Exactly solvable pieces for the spin-1/2 Heisenberg model on a 3/8-depleted body-centred cubic lattice, J = (1/4, 1, 1)

Spins 1/2 sit on an infinite body-centred cubic lattice with 3/8 of its sites removed. Its 3D cell has five sites (A1, A2, B1, B2, C), and B2(0,−1,0) is B2 shifted by (0,−1,0) cells. Each cell's twelve bonds form three symmetry classes:
class 1, J₁ = 1/4: A1–B2, A1–B2(0,−1,0), A2–B1, A2–B1(−1,0,0) (making chains)
class 2, J₂ = 1: A1–B1, A1–B1(−1,0,0), A2–B2, A2–B2(0,−1,0) (making chains)
class 3, J₃ = 1: A1–C, A1–C(−1,0,0), A2–C(0,0,1), A2–C(0,1,1) (making sheets)
H = Σ J Sᵢ·Sⱼ counts each bond once, with ħ = 1. Bound the ground-state energy per site, e.

Decimal bounds are rounded outwards (lower ones down, upper ones up). Gaps and percentages come from the printed numbers.

Let cₖ be the mean of ⟨S·S⟩ over class k. The classes have 4/5, 4/5 and 4/5 bonds per site, so e = (1/5)c₁ + (4/5)c₂ + (4/5)c₃. An operator inequality on a small piece, averaged over its symmetry copies, constrains c₁, c₂ and c₃ in any state. Minimizing e under such constraints gives a lower bound. A piece's sites are numbered as listed, and a sum of spins shares its letter with its quantum number.

Single bonds allow −3/4 ≤ c₁, c₂, c₃ ≤ 1/4, so e ≥ −27/20, with the optimum c = (−3/4, −3/4, −3/4).

Stars.
(a) On the four-arm star {A1, B1, C, B1(−1,0,0), C(−1,0,0)}, K = S₂+S₃+S₄+S₅ and T = S₁+K give S₁·K = (1/2)T(T+1) − (1/2)K(K+1) − 3/8, with minimum −3/2 at (K, T) = (2, 3/2) (next −1 at (1, 1/2), then 0 at (0, 1/2)). Its bonds 1–2, 1–4 (class 2) and 1–3, 1–5 (class 3) give 2c₂ + 2c₃ ≥ −3/2, which the last optimum's −3 violates.
(b) On the six-arm star {A1, B1, B2, C, B1(−1,0,0), B2(0,−1,0), C(−1,0,0)}, K = S₂+…+S₇ and T = S₁+K give S₁·K = (1/2)T(T+1) − (1/2)K(K+1) − 3/8, with minimum −2 at (K, T) = (3, 5/2) (next −3/2 at (2, 3/2), then −1 at (1, 1/2)). Its bonds 1–3, 1–6 (class 1), 1–2, 1–5 (class 2) and 1–4, 1–7 (class 3) give 2c₁ + 2c₂ + 2c₃ ≥ −2, which the last optimum's −9/2 violates.
By (a) and (b), e = (3/10)(2c₂ + 2c₃) + (1/10)(2c₁ + 2c₂ + 2c₃) ≥ −9/20 − 1/5 = −13/20, now at c = (−1/4, −1/2, −1/4).

Complete multipartite pieces.
(c) On the square {A1, A1(1,0,0), B1, C} (opposite corners first), K = S₁+S₂, L = S₃+S₄ and T = K+L give K·L = (1/2)T(T+1) − (1/2)L(L+1) − (1/2)K(K+1), with minimum −2 at (K, L, T) = (1, 1, 0) (next −1 at (1, 1, 1)). Its bonds 1–3, 2–3 (class 2) and 1–4, 2–4 (class 3) give 2c₂ + 2c₃ ≥ −2, which the last optimum's −3/2 satisfies.
They gain nothing, as c = (−1/4, −1/2, −1/4) still satisfies both inequalities kept for these pieces. The other is 4c₁ + 4c₂ ≥ −3, from equal weights on the complete bipartite graph of 2 + 4 sites {A1, A2, B1, B2, B1(−1,0,0), B2(0,−1,0)}.

Trial states give upper bounds.
Put B1, B2 and C down and A1 and A2 up in every cell. Then 4 of 4, 4 of 4 and 4 of 4 bonds are antiparallel, so c = (−1/4, −1/4, −1/4) and e ≤ −9/20 = −0.45.
On each antiparallel bond of class 2 or 3, with i up and j down, now apply exp(−2iθ SˣᵢSʸⱼ), and write s = sin θ, u = cos θ. These gates commute, and a partner of spin S shortens a site's mean spin by u^(2S). Summing 2S over a site's partners gives m = 4 (A1, A2, C) and 2 (B1, B2). With g = uᵐ⁻¹, a gated bond's ⟨S·S⟩ is multiplied by gᵢgⱼ + s(gᵢ + gⱼ), and any other's by u^(2S) for each partner that its ends don't share:
  c₁ = −(1/4)u⁶
  c₂ = −(1/4)u⁴ − (1/4)su − (1/4)su³
  c₃ = −(1/4)u⁶ − (1/2)su³
At s = 0.28, c ≈ (−0.19569, −0.34147, −0.31955) and e ≤ −0.5679.
Or isolate the squares {A1, A1(1,0,0), B1, C} and {A2(0,0,1), A2(0,1,1), B2(0,0,1), C(0,1,2)}, repeated by (1,1,0), (1,−1,0) and (0,1,1), and leave the other two spins unpolarized. Rotation-averaged ground states make all other bonds vanish. On {A1, A1(1,0,0), B1, C}, the levels are those of (c). So e ≤ (−2 × 2)/10 = −2/5 = −0.4.

Each row keeps the pieces above it, except in the last column. Gaps run from the exact fractions above to the −0.5679 of the gated state, relative to its magnitude.
pieces added | inequalities kept for these pieces (the strongest for each left side) | e ≥ | gap | e ≥ from these and single bonds
single bonds | 6 | −1.3500 | 138% | −1.3500
stars | 16 | −0.6500 | 14% | −0.6500
complete multipartite pieces | 2 | −0.6500 | 14% | −0.9000
The last column also rests on:
  for complete multipartite pieces, e = (1/5)c₃ + (3/10)(2c₂ + 2c₃) + (1/20)(4c₁ + 4c₂) ≥ −3/20 − 3/5 − 3/20 = −9/10
Of the inequalities kept in all rows together, 14 aren't printed above, as no bound in the table needs them.

So −0.6500 ≤ e ≤ −0.5679. The gated state leaves slack 0.1780 in (a) and 0.2866 in (b). Multiplied by 3/10 and 1/10, that is 65% and 35% of the gap of 0.0821. With e ≤ −0.5679, single bonds and the lettered inequalities force −0.387 ≤ c₁ ≤ 0.161; c₂ ≤ 0.137; c₃ ≤ 0.137.

Varying J₁ alone also uses:
  2c₁ + 2c₂ ≥ −3/2, from equal weights on the four-arm star {A1, B1, B2, B1(−1,0,0), B2(0,−1,0)}
  2c₁ + 2c₃ ≥ −3/2, from equal weights on the four-arm star {A1, B2, C, B2(0,−1,0), C(−1,0,0)}
The bound is then a broken line:
J₁ | optimal c | e ≥
0 to 1 | (−1/4, −1/2, −1/4) | −3/5 − (1/5)J₁
1 to 2 | (−1/2, −1/4, −1/4) | −2/5 − (2/5)J₁